Contact wells on a line

(a) A particle on the line has H = −d²/dx² − Σgᵢδ(x − xᵢ) (ħ²/2m = 1), with g = (1/2, 3/2, 1, 3) at the points 0, 1, 3, 5. Enclose the lowest energy E₀.
(b) As in (a), with g = (1/2, 3/2, 3, 3).

Bounds are rounded outwards (lower ones down, upper ones up). Gaps and percentages come from the rounded numbers as printed.

(a) At fixed values v on the wells, the least ∫(ψ′² + κ²ψ²) is κv·Mv. A stretch of length L adds coth κL to M's diagonal at both ends and −1/sinh κL between them, and a half-line adds 1. So E₀ ≥ −κ² exactly when κM − diag g ≥ 0, and as no off-diagonal entry is positive it is enough that κ(Mv)ᵢ ≥ gᵢvᵢ for one positive v. Rational e^κ makes M rational.

κ = ln(9/2) gives (coth, 1/sinh) = (85/77, 36/77) for L = 1 and (6577/6545, 648/6545) for L = 2. With v = (1, 1, 1, 10),
  (18/11) ln(9/2) ≥ 1/2, as (Mv)₁ = 162/77 − 36/77 = 18/11
  (1442/935) ln(9/2) ≥ 3/2, as (Mv)₂ = −36/77 + 13802/6545 − 648/6545 = 1442/935
  (6026/6545) ln(9/2) ≥ 1, as (Mv)₃ = −648/6545 + 13154/6545 − 1296/1309 = 6026/6545
  (130572/6545) ln(9/2) ≥ 30, as (Mv)₄ = −648/6545 + 26244/1309 = 130572/6545
so E₀ ≥ −ln²(9/2) > −2.2623.

κ = ln 4 gives (coth, 1/sinh) = (17/15, 8/15) for L = 1 and (257/255, 32/255) for L = 2. Then v = (0, 0, 0, 1) has Mv = (0, 0, −32/255, 512/255), and κv·Mv = (512/255) ln 4 < 3 = Σgv². So E₀ ≤ −ln²4 < −1.9218.

So −2.2623 ≤ E₀ ≤ −1.9218, a gap of 15% of |E₀|. Numerically (uncertified) E₀ ≈ −2.25559. On the same scale the lower bound misses it by 0.30%, and the upper by 15%.

(b) κ = ln 5 gives (coth, 1/sinh) = (13/12, 5/12) for L = 1 and (313/312, 25/312) for L = 2. With v = (1, 1, 2, 2),
  (5/3) ln 5 ≥ 1/2, as (Mv)₁ = 25/12 − 5/12 = 5/3
  (157/104) ln 5 ≥ 3/2, as (Mv)₂ = −5/12 + 217/104 − 25/156 = 157/104
  (1177/312) ln 5 ≥ 6, as (Mv)₃ = −25/312 + 313/78 − 25/156 = 1177/312
  (50/13) ln 5 ≥ 6, as (Mv)₄ = −25/156 + 625/156 = 50/13
so E₀ ≥ −ln²5 > −2.60.

κ = ln(9/2) gives (coth, 1/sinh) = (85/77, 36/77) for L = 1 and (6577/6545, 648/6545) for L = 2. Then v = (0, 0, 1, 1) has Mv = (0, −648/6545, 12506/6545, 162/85), and κv·Mv = (12506/6545 + 162/85) ln(9/2) < 3 + 3 = Σgv². So E₀ ≤ −ln²(9/2) < −2.26.

So −2.60 ≤ E₀ ≤ −2.26, a gap of 14% of |E₀|. Numerically (uncertified) E₀ ≈ −2.455. On the same scale the lower bound misses it by 5.9%, and the upper by 7.9%.